Casimir bounds for a Heisenberg magnet in a field on an open chain of five sites

Site i has spin sᵢ and spin vector Sᵢ (ħ = 1). Enclose the lowest eigenvalue E₀ of
  (a) H = 3S₁·S₂ + 2S₂·S₃ + 2S₃·S₄ + 3S₄·S₅ − 7Σᵢ Sᵢᶻ, with spin 1 on sites 1, 2, 4 and 5; 3/2 on site 3
  (b) H = S₁·S₂ + S₂·S₃ + S₃·S₄ + S₄·S₅ − (1/2)Σᵢ Sᵢᶻ, with spin 1 on sites 1, 2, 4 and 5; 1/2 on site 3

Bounds are rounded outwards (lower ones down, upper ones up). Percentages come from the rounded numbers as printed.

(a) Giving each term its own lowest eigenvalue, E₀ ≥ −121/2. Larger blocks can do better, and the addition of angular momenta solves some of them.

Two groups of sites whose spins add up to p and q have, at total spin S, a scalar product of at least [S(S+1) − p(p+1) − q(q+1)]/2. When a block's field μ equals one of its allowed values of S, S(S+1)/2 − μS is least there. Allowing single bonds to take shares of the field, write H as the sum of the left sides in
  3(−S₁ᶻ) ≥ −3
  4(−S₅ᶻ) ≥ −4
  2[S₁·S₂ − (S₁ + S₂)ᶻ] ≥ 2[(2 − 2·2)/2 − 1] = −4
  S₁·S₂ − 2(S₁ + S₂)ᶻ ≥ (6 − 2·2)/2 − 4 = −3
  2[S₂·S₃ − (3/2)(S₂ + S₃)ᶻ] ≥ 2[(15/4 − 2 − 15/4)/2 − 9/4] = −13/2
  S₃·S₄ − (3/2)(S₃ + S₄)ᶻ ≥ (15/4 − 15/4 − 2)/2 − 9/4 = −13/4
  S₃·S₄ − (5/2)(S₃ + S₄)ᶻ ≥ (35/4 − 15/4 − 2)/2 − 25/4 = −19/4
  3[S₄·S₅ − (S₄ + S₅)ᶻ] ≥ 3[(2 − 2·2)/2 − 1] = −6
The shared terms add up: −3 − 2 − 1·2 = −7 for S₁ᶻ; −4 − 3 = −7 for S₅ᶻ; 2 + 1 = 3 for S₁·S₂; −2 − 1·2 − 2·(3/2) = −7 for S₂ᶻ; −2·(3/2) − 1·(3/2) − 1·(5/2) = −7 for S₃ᶻ; 1 + 1 = 2 for S₃·S₄; −1·(3/2) − 1·(5/2) − 3 = −7 for S₄ᶻ. So E₀ ≥ −69/2 = −34.5.

Allowing stars (a site with some of its neighbours), write H as the sum of the left sides in
  (9/7)(−S₁ᶻ) ≥ −9/7
  (9/7)(−S₅ᶻ) ≥ −9/7
  (6/7)[S₁·S₂ − (S₁ + S₂)ᶻ] ≥ (6/7)[(2 − 2·2)/2 − 1] = −12/7
  S₁·S₂ − 2(S₁ + S₂)ᶻ ≥ −3
  (6/7)[S₄·S₅ − (S₄ + S₅)ᶻ] ≥ −12/7
  S₄·S₅ − 2(S₄ + S₅)ᶻ ≥ −3
  (8/7)[S₂·(S₁ + S₃) − (5/2)(S₁ + S₂ + S₃)ᶻ] ≥ (8/7)[(35/4 − 2 − 35/4)/2 − 25/4] = −58/7
  (6/7)[S₃·(S₂ + S₄) − (3/2)(S₂ + S₃ + S₄)ᶻ] ≥ (6/7)[(15/4 − 15/4 − 6)/2 − 9/4] = −9/2
  (8/7)[S₄·(S₃ + S₅) − (5/2)(S₃ + S₄ + S₅)ᶻ] ≥ −58/7
Here −9/7 − 6/7 − 1·2 − (8/7)·(5/2) = −7 for S₁ᶻ, S₅ᶻ; 6/7 + 1 + 8/7 = 3 for S₁·S₂, S₄·S₅; −6/7 − 1·2 − (8/7)·(5/2) − (6/7)·(3/2) = −7 for S₂ᶻ; −6/7 − 1·2 − (6/7)·(3/2) − (8/7)·(5/2) = −7 for S₄ᶻ; 8/7 + 6/7 = 2 for S₂·S₃; −(8/7)·(5/2) − (6/7)·(3/2) − (8/7)·(5/2) = −7 for S₃ᶻ; 6/7 + 8/7 = 2 for S₃·S₄. So E₀ ≥ −463/14 ≥ −33.0715.

For an upper bound, take the state with
  S₁ + S₃ + S₅ (spin 7/2) and S₂ + S₄ (spin 2) coupled to spin 7/2 up, with scalar product −3 and ⟨S₁ᶻ⟩ = ⟨S₅ᶻ⟩ = 17/21, ⟨S₂ᶻ⟩ = ⟨S₄ᶻ⟩ = 1/3, ⟨S₃ᶻ⟩ = 17/14
In a group of sites at its largest spin p, Sᵢ acts as sᵢ/p times the group's spin, and an inner bond gives sᵢsⱼ. The moments follow from a rule: if spins p and q are coupled to total spin S with Sᶻ = S, the first has the mean z component [S(S+1) + p(p+1) − q(q+1)]/(2S + 2). This gives ⟨H⟩ = 3·(−3/7) + 2·(−9/14) + 2·(−9/14) + 3·(−3/7) − 7·(7/2) = −415/14 ≤ −29.6428.

Hence −33.0715 ≤ E₀ ≤ −29.6428, a gap of 12% of the trial energy's depth below the spectrum's mean (at 0). Numerically (uncertified) E₀ ≈ −30.1533, so the lower bound has 85% of the slack.

(b) Term by term, E₀ ≥ −33/4.

If the spins of two groups of sites add up to p ≥ q, the scalar product of their spin vectors is at least −q(p + 1). Allowing single bonds to take shares of the field, write H as the sum of the left sides in
  (1/2)(−S₃ᶻ) ≥ −1/4
  (1/2)S₁·S₂ ≥ −(1/2)·1·2 = −1
  (1/2)[S₁·S₂ − (S₁ + S₂)ᶻ] ≥ (1/2)[(2 − 2·2)/2 − 1] = −1
  S₂·S₃ ≥ −(1/2)·2 = −1
  S₃·S₄ ≥ −1
  (1/2)S₄·S₅ ≥ −1
  (1/2)[S₄·S₅ − (S₄ + S₅)ᶻ] ≥ −1
Here 1/2 + 1/2 = 1 for S₁·S₂, S₄·S₅. So E₀ ≥ −25/4 = −6.25.

Allowing stars, write H as the sum of the left sides in
  (1/4)[S₁·S₂ − (S₁ + S₂)ᶻ] ≥ (1/4)[(2 − 2·2)/2 − 1] = −1/2
  (1/4)[S₄·S₅ − (S₄ + S₅)ᶻ] ≥ −1/2
  (7/12)S₂·(S₁ + S₃) ≥ −(7/12)·1·(5/2) = −35/24
  (1/6)[S₂·(S₁ + S₃) − (3/2)(S₁ + S₂ + S₃)ᶻ] ≥ (1/6)[(15/4 − 2 − 15/4)/2 − 9/4] = −13/24
  (1/4)S₃·(S₂ + S₄) ≥ −(1/4)·(1/2)·3 = −3/8
  (7/12)S₄·(S₃ + S₅) ≥ −35/24
  (1/6)[S₄·(S₃ + S₅) − (3/2)(S₃ + S₄ + S₅)ᶻ] ≥ −13/24
Here 1/4 + 7/12 + 1/6 = 1 for S₁·S₂, S₄·S₅, S₃·S₄; −1/4 − (1/6)·(3/2) = −1/2 for S₁ᶻ, S₂ᶻ, S₄ᶻ, S₅ᶻ; 7/12 + 1/6 + 1/4 = 1 for S₂·S₃; −(1/6)·(3/2) − (1/6)·(3/2) = −1/2 for S₃ᶻ. So E₀ ≥ −43/8 = −5.375.

For an upper bound, take the state with
  S₄ and S₃ + S₅ (spin 3/2) coupled to spin 1/2 up, with scalar product −5/2 and ⟨S₃ᶻ⟩ = 5/18, ⟨S₄ᶻ⟩ = −1/3, ⟨S₅ᶻ⟩ = 5/9
  the singlet S₁·S₂ = −2
A bond between separate factors of the state gives ⟨Sᵢᶻ⟩⟨Sⱼᶻ⟩. This gives ⟨H⟩ = −2 − 5/6 − 5/3 − (1/2)·(1/2) = −19/4 = −4.75.

Hence −5.375 ≤ E₀ ≤ −4.75, a gap of 13% of the trial energy's depth below the spectrum's mean (at 0). Numerically E₀ ≈ −5.0787, so the upper bound has 53% of the slack.